Ground state of 28 particles with the Yukawa repulsion exp(−r)/r in a 2D harmonic trap

28 identical classical particles move in 2 dimensions, each with the energy U = ρ²/2 at distance ρ from the centre. Each of the 378 pairs adds v = exp(−r)/r, with r the straight-line distance. Enclose the lowest energy E₀ over all configurations.

Bounds are rounded outwards (lower ones down, upper ones up). Gaps come from the printed bounds.

The tangent in r² at r = 2.17 gives v ≥ 0.13601 − 0.017711r² (rounded outwards). As Σ_pairs r² ≤ 28 Σρ², each particle is left with U − 0.495908ρ² ≥ 0, and E₀ ≥ 51.4. A regular 28-gon at ρ = 2.04 has the distances 0.457, 0.908, 1.348, 1.77, 2.171, 2.544, 2.885, 3.19, 3.455, 3.676, 3.851, 3.978, 4.054, 4.08. Unrounded, they give v = 1.386, 0.4443, 0.1929, 0.09620, 0.05256, 0.03088, 0.01936, 0.01291, 0.009147, 0.006889, 0.005520, 0.004708, 0.004279, 0.004144, with U = 2.0808, so E₀ ≤ 121.8.

The best of 600 numerical descents (2 mirror lines), with its particles grouped by ρ, and with distances and energies from the unrounded positions:
particles | ρ | azimuths φ (°) | nearest r | ΣU | Σv within
4 | 0.56 to 0.6 | 64 154 244 334 | 0.817 | 0.668 | 2.708
10 | 1.3 to 1.46 | 11 46 82 118 154 191 226 262 298 334 | 0.84 to 0.87 | 9.597 | 6.961
14 | 2.24 to 2.37 | 0 25 52 77 103 129 154 180 205 232 257 283 309 334 | 0.91 to 0.99 | 36.673 | 6.405
Pairs between rows add 8.753 (1 with 2), 2.843 (1 with 3), 12.895 (2 with 3). The total, verified and rounded up, gives E₀ ≤ 87.503.

Let K(x, x′) = Σ_m K_m(ρ, ρ′) cos m(φ − φ′). If each K_m is a positive semidefinite form in a few functions of ρ, then Σ_ij K, with i = j included, is a sum of squares. Subtracting it and sharing the one-body terms among the pairs gives E₀ ≥ 378 min [v − 2K(x, x′) + W(x) + W(x′)] with W = [U − K(x, x)]/27. With functions adapted to the trial configuration above, a semidefinite program picks K at sampled positions, and the minimum is then bounded rigorously on small cells, and far out by the growth of U. Its dual, the relaxed optimum, is a pair distribution that no configuration need have. The table gives its (uncertified) particle count and mean ρ in zones cut midway between the rows above. Gaps are relative to 28a|v′(a)| = 24.3, with a = 0.893 the median nearest distance.
functions for m = 0, 1, … | relaxed optimum | lower bound | gap | seconds
4 2 2 1 1 | 3.5 at 0.54, 16.76 at 1.52, 7.74 at 2.23 | 74.3 | 54% | 5.9
5 3 3 2 2 1 1 1 | 4.93 at 0.7, 5.73 at 1.24, 17.34 at 2.08 | 81.99 | 23% | 6.5
6 5 4 4 3 3 3 2 2 1 1 1 | 2.88 at 0.47, 10.48 at 1.27, 14.64 at 2.24 | 86.49 | 4.2% | 5.4
8 7 6 6 6 5 5 4 4 3 3 2 2 2 1 1 1 1 | 4.64 at 0.63, 9.69 at 1.42, 13.67 at 2.3 | 87.343 | 0.66% | 11
11 9 9 8 8 8 7 7 6 6 5 5 4 4 4 3 3 3 2 2 2 1 1 1 | 4.17 at 0.6, 9.96 at 1.4, 13.87 at 2.29 | 87.392 | 0.46% | 56

A harmonic costs nothing on a thin ring where its own sum vanishes. On the trial's largest row, the unrounded angles give Σ_ij cos m(φ − φ′) = 0, 0.01, 0, 9×10⁻⁵, 0, 0.02, 0, 0.03, 0, 0.002, 0, 0.19, 0, 195.27 for m = 1 to 14. Most of the best kernel's gap of 0.111 is lost in passing from sampled positions to whole cells.

The number n of particles with ρ < 1.875 is 14 in the trial and 14.13 in the best kernel's relaxed optimum. Once n is fixed, pairs with two, one or no particles there can have separate minima. For n = 14 a new kernel gives 91 × 0.2308298 + 196 × 0.2312566 + 91 × 0.2317165 ≥ 87.418. One more kernel is made for n = 0 to 13 together and one for n = 15 to 28 together (146 s in all), and each n takes the best bound from any kernel, the earlier ones included:
n | E, at least
0 to 11 | 87.582
12 | 87.518
13 | 87.453
14 | 87.418
15 | 87.435
16 | 87.464
17 | 87.493
18 to 28 | 87.522
Bounds above 87.503 rule out all but n = 13 to 17 for a ground state. In all, 87.418 ≤ E₀ ≤ 87.503, a gap of 0.35% against the tangent's 149%.